Lower bounds from smaller clusters, for charges (+4, −1, −1, −1) of masses (10, 3, 1, 1)

Four point charges move in continuous three-dimensional space, with H = Σ pᵢ²/2mᵢ + Σᵢ<ⱼ qᵢqⱼ/rᵢⱼ and ħ = 1. Particles 1 to 4 have charges +4, −1, −1, −1 and masses 10, 3, 1, 1. E is the bottom of the spectrum, at zero total momentum, with identical particles symmetric in space. Labels such as 12 name groups of particles. Bound E by splitting H.

Bounds are rounded outwards (lower ones down, upper ones up). Gaps, and percentages of them, come from the printed numbers.

If H is split into pieces, E is at least the sum of their ground energies. An attraction −g/r with kinetic energy νk²/2, where the momentum k is conjugate to the separation, has the ground energy −g²/(2ν). An isolated pair has ν = 1/mᵢ + 1/mⱼ:
attracting pairs | g | ν | energy alone
12 | 4 | 13/30 | −18.46
13, 14 | 4 | 1.1 | −80/11

Drop the repulsions (23, 24, 34) and divide each particle's kinetic energy equally among its attractions. Rounded down, the pairs get ν₁₂ = 11/30; ν₁₃ = ν₁₄ = 31/30, so E ≥ −½[16/(11/30) + 2 × 16/(31/30)] ≥ −37.303. Better, particle 1 gives all to 12. Then ν₁₂ = 13/30; ν₁₃ = ν₁₄ = 1, and E ≥ −½[16/(13/30) + 2 × 16/1] ≥ −34.462.

At zero total momentum p₁ can be eliminated, and any combination Σcₙpₙ with cⱼ − cᵢ = 1 (and c₁ = 0) is conjugate to the separation of i and j. A semidefinite program picks
k₁₂ = p₂ + 0.16p₃ + 0.16p₄, ν₁₂ = 0.429
k₁₃ = 0.03p₂ + p₃ + 0.04p₄, ν₁₃ = 1.081
k₁₄ = 0.03p₂ + 0.04p₃ + p₄, ν₁₄ = 1.081
To three decimals, Σνk² is 0.431p₂² + 1.094p₃² + 1.094p₄² + 0.205p₂·p₃ + 0.205p₂·p₄ + 0.195p₃·p₄, and twice the kinetic energy is 0.433p₂² + 1.1p₃² + 1.1p₄² + 0.2p₂·p₃ + 0.2p₂·p₄ + 0.2p₃·p₄. Unrounded, the latter minus the former is positive semidefinite. So E ≥ −½[16/0.429 + 2 × 16/1.081] ≥ −33.450.

A triple can also keep part of a repulsion. Each takes a positive part of the kinetic form, which fixes its three ν (rounded here, with their shares of the isolated values; the rest of each is spent in triples that lack that pair). Its energy is at least inf (hφ)/φ for its Hamiltonian h and any φ > 0 (Barta). Here log φ is a polynomial of 255 terms in compactified distances, and Bernstein expansions verify the infimum. With optimized shares:
123 (and likewise 124): potential −2/r₁₂ − 2.04/r₁₃ + 1/r₂₃, with ν₁₂ = 0.2166 (50%), ν₁₃ = 0.4841 (44%), ν₂₃ = 0.5568 (42%). Its pair 12 alone would have −9.234, and the triple is above −10.6118.
134: potential −1.96/r₁₃ − 1.96/r₁₄ + 1/r₃₄, with ν₁₃ = 0.6137 (56%), ν₁₄ = 0.6137 (56%), ν₃₄ = 1.0465 (52%). Its pair 13 alone would have −3.130, and the triple is above −4.5012.
So E ≥ −2 × 10.6118 − 4.5012 ≥ −25.725.

From above, 200 correlated Gaussians give E ≤ −25.601, in ball arithmetic. Relative to that energy:
pieces | E ≥ | gap | seconds
pairs, equal shares | −37.303 | 46% | –
pairs, tuned shares | −34.462 | 35% | –
pairs, mixed momenta | −33.450 | 31% | 0.02
triples | −25.725 | 0.48% | 29
Thus −25.725 ≤ E ≤ −25.601, from the row for triples. Triples close 98% of the gap that pairs leave.

The rest is uncertified. The triples' own trial energies add up to −25.664, so up to about 49% of their gap comes from bounding them, and the rest from the splitting. With the repulsions dropped, the best triples would give about −33.2. In the Gaussian state the repulsion is 4.78 (23, 24) and 1.56 (34), or 81% of the pairs' gap of 7.849. Each triple's mean in that state exceeds its bound. The last column is the loss, relative to |E|, of the best splitting without that triple and its copies.
triple | mean | excess, over all copies | loss without it
123 (×2) | −10.5643 | 0.0950 | 21%
134 | −4.4726 | 0.0286 | 6.5%

The relaxations' optimal ⟨1/r⟩, beside the Gaussian state's:
pairs | coupling | pairs' optimum | triples' optimum | Gaussians
12 | −4 | 9.32 | 9.0 | 9.05
13, 14 | −4 | 3.70 | 2.7 | 2.67
23, 24 | +1 | dropped | 2.4 | 2.39
34 | +1 | dropped | 1.5 | 1.56